The transverse-field Ising model on an 11-site fragment of the triangular lattice, at Γ = 4

With Pauli matrices on 11 sites, H = C − Γ Σ Xᵢ and C = Σ J ZᵢZⱼ over 17 bonds:
J = 1 on the path 3–4–…–8, 1–3, 1–4, 2–7, 2–8, 4–9, 5–9, 5–10, 6–10, 6–11, 7–11, 9–10, 10–11
Bound the lowest energy E₀.

Bounds are rounded outwards (lower ones down, upper ones up), and the values g(b) are rounded down before they are summed. Errors come from the printed bounds.

C is least, −7, in 90 configurations, such as {4,7,10} down, which frustrates 1–3, 2–8, 5–6, 5–9, 6–11. So −7 − 11×4 = −51 ≤ E₀ ≤ −44, the energy with every X = 1. Give each site half of its bonds' energy, of size at most ½Σ|J|. Xᵢ anticommutes with that, so E₀ ≥ −4×√(4² + 1²) − 2×√(4² + 1.5²) − 5×√(4² + 2²) ≥ −47.398.

No off-diagonal element is positive, so E₀ ≥ min Hψ/ψ over configurations, for any ψ > 0 (Barta). Take ψ = r^(C/2) with r = 0.893. If flipping site i raises C by 2bᵢ, then Hψ/ψ = Σ g(bᵢ) with g(b) = −b/2 − 4×0.893ᵇ, which is at least −4.544 at b = 4, −4.349 at 3, −4.19 at 2, −4.072 at 1, −4 at 0, −3.98 at −1, −4.016 at −2, −4.118 at −3, −4.291 at −4. The worst configuration at each value of C:
C | configurations | down spins of the worst | Hψ/ψ
−7 | 90 | {4,7,10} | 3g(4) + 2g(1) + 6g(0) ≥ −45.776
−5 | 252 | {1,3,5,7,9} | 2g(4) + g(2) + g(1) + 6g(0) + g(−1) ≥ −45.33
−3 | 384 | {1,3,4,5,7,10} | g(4) + g(3) + 2g(2) + g(1) + 3g(0) + 3g(−2) ≥ −45.393
−1 | 384 | {1,2,3,5,9} | g(4) + 2g(2) + g(1) + 4g(0) + 2g(−2) + g(−3) ≥ −45.146
1 | 334 | {4,10} | 2g(4) + g(1) + 3g(0) + g(−1) + 3g(−2) + g(−4) ≥ −45.479
3 | 280 | {1,3,5,9} | g(4) + g(2) + g(1) + 3g(0) + 3g(−2) + g(−3) + g(−4) ≥ −45.263
5 | 144 | {2,4} | g(4) + g(2) + 3g(0) + g(−1) + 2g(−2) + g(−3) + 2g(−4) ≥ −45.446
7 | 96 | {1,9} | g(3) + g(2) + 2g(0) + 4g(−2) + g(−3) + 2g(−4) ≥ −45.303
9 | 54 | {4} | g(4) + 2g(0) + g(−1) + 3g(−2) + g(−3) + 3g(−4) ≥ −45.563
11 | 12 | {9} | g(3) + 7g(−2) + g(−3) + 2g(−4) ≥ −45.161
13 | 16 | {1} | g(2) + g(0) + 3g(−2) + 2g(−3) + 4g(−4) ≥ −45.638
17 | 2 | {} | 4g(−2) + 2g(−3) + 5g(−4) ≥ −45.755
So Barta's bound is E₀ ≥ −45.776.

The eigenvector certifies −44.92681 ≤ E₀ ≤ −44.92680. It has mean X ≈ 0.98, and weight ≈ 0.094 on the 90 minima of C. Optimized Barta and Rayleigh bounds, with sizes counted after symmetry, and errors from that upper end relative to the 0.9268 that it gains below −44:
  log ψ ∝ C (1 parameter): −45.771 (91%) and −44.9221 (0.51%)
  a weight per bond (8 parameters): −45.465 (58%) and −44.9228 (0.43%)
  + ZᵢZⱼ at distance 2 (14 parameters, 0.1 s): −45.002 (8.1%) and −44.92671 (<0.01%)
  + all ZᵢZⱼ (21 parameters, 0.2 s): −44.968 (4.4%) and −44.92678 (<0.01%)
  + any function of each bᵢ (28 parameters, 0.2 s): −44.9337 (0.74%) and −44.92680 (<0.01%)
Minimizing ⟨H⟩ subject only to ⟨O†O⟩ ≥ 0 needs no enumeration. It gives −44.940 (1.4%; 68 moments) with O spanned by 1 and single Paulis, −44.940 (1.4%; 160 moments) with bond ZZ too and −44.92684 (<0.01%; 1011 moments, 1 s) with all bond strings.

The two simple lower bounds at other fields, each retuned, with wC shared out among the sites and the rest bounded by C's minimum:
Γ | w | anticommutation ≥ | r | Barta ≥ | E₀ ≤
0.25 | 0.05 | −9.54 | 0.52 | −8.82 | −8.23
1 | 0.25 | −17.10 | 0.717 | −15.23 | −13.80
3 | 0.8 | −37.29 | 0.8645 | −35.22 | −34.18
10 | 1 | −111.42 | 0.953 | −110.81 | −110.40